Hydrogen in a lens-shaped cavity and an electric field

Hard paraboloids keep an electron to r + z < 6 and r − z < 8, with H = −½∇² − 1/r + 0.05z, in atomic units. Enclose E, the lowest level with L_z = 0, in the 3D continuum.

Bounds are rounded outwards (lower ones down, upper ones up), as are the least and greatest ratios before they are added. Gaps come from the printed numbers.

The cavity runs from z = −4 to 3, so the free atom gives E ≥ −0.5 − 0.2.

With ξ = r + z, η = r − z and ψ = f(ξ)g(η), r(H − ε)ψ/ψ = α(ξ) + β(η) − 1, where
  αf = −ξf″ − f′ + (0.0125ξ² − ½εξ)f,
  βg = −ηg″ − g′ + (−0.0125η² − ½εη)g.
For positive f and g that vanish at the wall, min α + min β ≥ 1 proves E ≥ ε, and max α + max β ≤ 1 proves E ≤ ε, since (H − ε)ψ/ψ then has one sign (Barta). Put ξ = 6t in f and η = 8t in g, with derivatives in t from now on. When a quotient's numerator and denominator are expanded in t^j(1 − t)^(n − j), it is a weighted mean of the ratios of their coefficients.

At ε = −0.7:
  6αf = −t f″ − f′ + (12.6t + 2.7t²)f, and a finite α needs f″(1) = −f′(1),
  f = (1 − t)(11 − 22t + 19t² − 7t³ + t⁴) = 11 − 33t + 41t² − 26t³ + 8t⁴ − t⁵,
  α = (33 + 7.6t − 144.5t² + 155t³ − 36.9t⁴ − 6.3t⁵ + 2.7t⁶)/[6(11 − 22t + 19t² − 7t³ + t⁴)],
  with ratios 33/66 ≈ 0.500, 205.6/264 ≈ 0.779, 388.5/444 ≈ 0.875, 313/414 ≈ 0.756, 132.1/234 ≈ 0.565, 42.9/78 ≈ 0.550, 10.6/12 ≈ 0.883.
  βg = −0.125t g″ − 0.125g′ + (2.8t − 0.8t²)g, and a finite β needs g″(1) = −g′(1),
  g = (1 − t)(18 − 56t + 86t² − 74t³ + 35t⁴ − 7t⁵) = 18 − 74t + 142t² − 160t³ + 109t⁴ − 42t⁵ + 7t⁶,
  β = (9.25 − 11.35t − 52.95t² + 185.85t³ − 244.5t⁴ + 157.2t⁵ − 47.6t⁶ + 5.6t⁷)/(18 − 56t + 86t² − 74t³ + 35t⁴ − 7t⁵),
  with ratios 9.25/18 ≈ 0.514, 53.4/70 ≈ 0.763, 73.2/128 ≈ 0.572, 74.6/146 ≈ 0.511, 66.15/109 ≈ 0.607, 33.3/52 ≈ 0.640, 8.6/15 ≈ 0.573, 1.5/2 ≈ 0.750.
Since 0.50 + 0.51 > 1, E ≥ −0.7.

At ε = −0.3:
  6αf = −t f″ − f′ + (5.4t + 2.7t²)f,
  f = (1 − t)(14 − 21t + 14t² − 3t³) = 14 − 35t + 35t² − 17t³ + 3t⁴,
  α = (35 − 29.4t − 27.6t² + 18.9t³ + 21.6t⁴ − 8.1t⁵)/[6(14 − 21t + 14t² − 3t³)],
  with ratios 35/84 ≈ 0.417, 145.6/294 ≈ 0.495, 204.8/420 ≈ 0.488, 109.7/318 ≈ 0.345, 34/132 ≈ 0.258, 10.4/24 ≈ 0.433.
  βg = −0.125t g″ − 0.125g′ + (1.2t − 0.8t²)g,
  g = (1 − t)(5 − 6t + 4t² − t³) = 5 − 11t + 10t² − 5t³ + t⁴,
  β = (1.375 + 2.375t − 9.2t² + 9.6t³ − 4.4t⁴ + 0.8t⁵)/(5 − 6t + 4t² − t³),
  with ratios 1.375/5 ≈ 0.275, 9.25/19 ≈ 0.487, 14.05/30 ≈ 0.468, 10/25 ≈ 0.400, 3.575/11 ≈ 0.325, 0.55/2 ≈ 0.275.
Since 0.50 + 0.49 < 1, E ≤ −0.3.

Polynomials fitted to flatten α and β do better, and are checked exactly. Numerical solutions guide the fits and each ε. The ranges are taken at ε ≈ E, and gaps are relative to the free level's binding 1/2. Degrees 2, 3 and 4 gave no enclosure.
degree | range of α | range of β | lower | upper | relative gap | seconds
6 | 0.0044 | 0.020 | −0.511 | −0.482 | 0.058 | 0.2
8 | 2.6e-5 | 6.9e-4 | −0.49231 | −0.49154 | 0.0015 | 0.2
11 | 1.9e-8 | 1.9e-6 | −0.4918694 | −0.4918673 | 4.2e-6 | 0.2
15 | 3.4e-13 | 2.6e-10 | −0.49186828916 | −0.49186828888 | 5.6e-10 | 0.3
α and β approach the separation constants 0.5270 and 0.4730 (uncertified).

Varying the coefficient of z:
coefficient of z | lower | upper
−0.05 | −0.48297 | −0.48296
0 | −0.48462 | −0.48461
0.05 | −0.49187 | −0.49186
0.1 | −0.50553 | −0.50552
E is concave in that coefficient, so at 0.05 the chords give −0.28 ≤ ⟨z⟩ ≤ −0.14.